Choosing moments to bound the energy of a seven-site cluster with 12 bonds in the extended Hubbard model

The seven sites have one orbital each, and the 12 bonds are 1–2–…–7, 1–5, 2–7, 3–6, 3–7, 4–7 and 5–7. The Hamiltonian is H = −t Σ hᵢⱼ + U Σ nᵢ↑nᵢ↓ + V Σ (nᵢ − 1)(nⱼ − 1), where hᵢⱼ = Σσ (c†ᵢσ cⱼσ + h.c.) hops along a bond. Here t = 1, U = 8 and V = 3 on the bonds, so energies are in units of t.

E₀ is the lowest energy of this finite lattice model with five electrons. Which of 10 families of constraints raise a lower bound on it most cheaply?

Bounds are rounded outwards (lower ones down, upper ones up), and in the table of candidates, shares between 1.5% and 2% are rounded down. Unless stated otherwise, gaps and percentages come from the printed numbers.

The one-electron levels are −3.6426, −0.8240, −0.6513, 0, 0.9393, 2 and 2.1785, so five free electrons leave an open shell, with one in the orbital at −0.6513, at a total of −9.58. With the interaction, the best determinant found gives E₀ ≤ −5.858, and a Lanczos vector of spin 1/2 over 735 determinants gives E₀ ≤ −6.563. Their difference, 0.705, serves as the correlation energy.

A ground state chosen with total Sᶻ = ½ makes the matrix ⟨A†B⟩ positive semidefinite for A, B in any list of operators, and has ⟨A†(Σnᵢ − 5)⟩ = ⟨A†(Sᶻ − ½)⟩ = 0, so the least ⟨H⟩ under these conditions is a lower bound. The first list has 1, cᵢσ, nᵢ, nᵢ↑nᵢ↓, cᵢ↑cᵢ↓, the spins Sᵢ and their adjoints. Averaging over the symmetry (4↔6) leaves 223 unknown moments, and the bound is −10.862. No state has the optimal moments found. They make site 5 empty, single and double with probabilities p₀ = 0.000, p₁ = 0.923 and p₂ = 0.077, for which Cauchy–Schwarz limits √(⟨h₁₅⟩² + ⟨h₄₅⟩² + ⟨h₅₆⟩² + ⟨h₅₇⟩²) to √(8p₁)(√p₀ + √p₂) = 0.75, yet they have √(1.078² + 0.762² + 0.762² + 0.710²) = 1.68.

At site 2 the equations of motion are
  [c₂↑, H] = −c₁↑ − c₃↑ − c₇↑ + 8n₂↓c₂↑ + φc₂↑,
  [n₂↓c₂↑, H] = 8n₂↓c₂↑ + φn₂↓c₂↑ − (n₂↓c₁↑ − S⁻₂c₁↓ + c†₁↓c₂↑c₂↓) − (n₂↓c₃↑ − S⁻₂c₃↓ + c†₃↓c₂↑c₂↓) − (n₂↓c₇↑ − S⁻₂c₇↓ + c†₇↓c₂↑c₂↓),
where φ = 3(n₁ − 1) + 3(n₃ − 1) + 3(n₇ − 1) is the potential of the other sites.
They suggest some of these 10 candidates, each taken together with adjoints, spin-rotated images and i ↔ j:
- Hubbard operators: nᵢ↓cᵢ↑ on the 7 sites
- bond hops: c†ᵢσ cⱼσ′ on the 12 bonds
- bond pairs: cᵢσ cⱼσ′ on the 12 bonds
- spin-dressed electrons: Sᶻᵢcⱼ↑ + S⁻ᵢcⱼ↓ on the 12 bonds
- charge-dressed electrons: nᵢcⱼ↑ on the 12 bonds
- electron triples: cᵢ↑cᵢ↓cⱼ↑ on the 12 bonds
- spin twists: Sᵢ×Sⱼ on the 12 bonds
- distant spin dressings: Sᶻᵢcₖ↑ + S⁻ᵢcₖ↓ on the 9 pairs i, k two bonds apart
- distant pair dressings: c†ₖ↓cᵢ↑cᵢ↓ on the 9 pairs i, k two bonds apart
- two-site density matrices: ρ ⪰ 0 on the 12 bonds

Each round tries every candidate left. The table gives the share of the remaining gap that it closes, and in brackets the moments that it adds. Of those that close at least 2% and a third of the round's largest share, the best per added moment is kept. A row ends when its family is kept. We stop after six rounds. Figures for sets whose bounds aren't printed use unrounded values.

candidate | round 1 | round 2 | round 3 | round 4 | round 5 | round 6
Hubbard operators | 15% (94) | 11% (40) | 6% (40) | 3% (40) | 4% (178)
bond hops | 60% (674) | 50% (638)
bond pairs | 9% (363) | 5% (327) | 21% (126)
spin-dressed electrons | 0.1% (544) | 3% (490) | 15% (340) | 10% (340)
charge-dressed electrons | 36% (484) | 25% (430) | 11% (322) | 3% (322) | 7% (688) | 24% (790)
electron triples | 4% (474) | 0% (438) | 7% (358) | 1% (312) | 1% (286) | 1% (286)
spin twists | 0% (136) | 0.2% (136) | 1% (460) | 0.4% (460) | 0.3% (356) | 1% (338)
distant spin dressings | 0.1% (331) | 0.2% (331) | 1% (250) | 0.2% (250) | 3% (704) | 4% (661)
distant pair dressings | 6% (274) | 6% (274) | 0.2% (246) | 1% (186) | 1.5% (577) | 3% (614)
two-site density matrices | 26% (54)

round | added | moments | largest block | seconds for the kept set | E₀ ≥ | gap/correlation energy
1 | two-site density matrices | 277 | 17 | 0.1 | −9.724 | 448%
2 | bond hops | 915 | 53 | 1.1 | −8.154 | 226%
3 | bond pairs | 1041 | 53 | 1.0 | −7.813 | 177%
4 | spin-dressed electrons | 1381 | 53 | 1.7 | −7.683 | 159%
5 | Hubbard operators | 1559 | 53 | 2.1 | −7.639 | 153%
6 | charge-dressed electrons | 2349 | 53 | 7.2 | −7.382 | 116%

The charge-dressed electrons work together with the Hubbard operators: they raise the bound by 0.082 in round 5, but by 0.257 in round 6. Once the bond hops are in, the gain from charge-dressed electrons falls from 0.791 to 0.170. Leaving one family out of the final set multiplies its gap by 1.02 (two-site density matrices), 1.21 (bond hops), 1.08 (bond pairs), 1.25 (spin-dressed electrons), 1.27 (Hubbard operators) and 1.31 (charge-dressed electrons).

Here are some uncertified moments of the optima found, beside the symmetry-averaged trial state's. Some spin correlations are left out.

moment | round 1 | round 2 | round 6 | trial state
⟨n₁⟩ | 0.559 | 0.606 | 0.592 | 0.572
⟨n₂⟩ | 0.754 | 0.654 | 0.637 | 0.633
⟨n₃⟩ | 0.963 | 0.881 | 1.011 | 1.180
⟨n₄⟩ | 0.372 | 0.519 | 0.395 | 0.228
⟨n₅⟩ | 1.183 | 0.958 | 1.073 | 1.263
⟨n₁↑n₁↓⟩ | 0.002 | 0.004 | 0.008 | 0.007
⟨n₂↑n₂↓⟩ | 0.008 | 0.019 | 0.025 | 0.020
⟨n₃↑n₃↓⟩ | 0.202 | 0.099 | 0.163 | 0.236
⟨n₄↑n₄↓⟩ | 0.000 | 0.004 | 0.008 | 0.004
⟨n₅↑n₅↓⟩ | 0.234 | 0.116 | 0.201 | 0.319
⟨h₁₂⟩ | 0.654 | 0.755 | 0.690 | 0.686
⟨h₁₅⟩ | 0.929 | 0.888 | 0.831 | 0.742
⟨h₂₃⟩ | 0.932 | 0.821 | 0.749 | 0.854
⟨h₂₇⟩ | 0.709 | 0.607 | 0.505 | 0.241
⟨h₃₄⟩ | 0.421 | 0.581 | 0.521 | 0.365
⟨S₁·S₂⟩ | – | – | −0.025 | 0.020
⟨S₁·S₅⟩ | – | – | −0.164 | −0.091
⟨S₂·S₃⟩ | – | – | −0.138 | −0.173
⟨S₂·S₇⟩ | – | – | −0.063 | 0.028

The mean occupations per one-electron orbital, each rounded on its own, are:

level | round 1 | round 2 | round 6 | trial state
−3.6426 | 1.954 | 1.996 | 1.894 | 1.873
−0.8240 | 1.070 | 0.950 | 0.915 | 0.918
−0.6513 | 1.860 | 1.228 | 1.304 | 1.601
0.0000 | 0.000 | 0.371 | 0.216 | 0.018
0.9393 | 0.078 | 0.383 | 0.455 | 0.290
2.0000 | 0.029 | 0.065 | 0.134 | 0.167
2.1785 | 0.009 | 0.007 | 0.082 | 0.133

With the multipliers checked in interval arithmetic, the families kept give −7.382 ≤ E₀ ≤ −6.563. For other values of V, here is the bracket with the first list and Hubbard operators, and the share of it that one more family closes.

V | 0 | 1 | 2 | 4 | 8
E₀ ≤ | −6.452 | −6.129 | −5.950 | −8.694 | −26.050
E₀ ≥ | −7.709 | −8.275 | −9.041 | −12.763 | −30.963
bond hops | 6% | 36% | 43% | 71% | 55%
bond pairs | 1% | 3% | 2% | 11% | 67%
spin-dressed electrons | 63% | 33% | 18% | 1% | 8%
charge-dressed electrons | 22% | 48% | 54% | 70% | 96%
electron triples | 0% | 17% | 10% | 11% | 31%
spin twists | 0% | 0% | 0% | 0% | 0%
distant spin dressings | 50% | 23% | 9% | 1% | 2%
distant pair dressings | 11% | 16% | 9% | 9% | 20%
two-site density matrices | 17% | 32% | 30% | 19% | 58%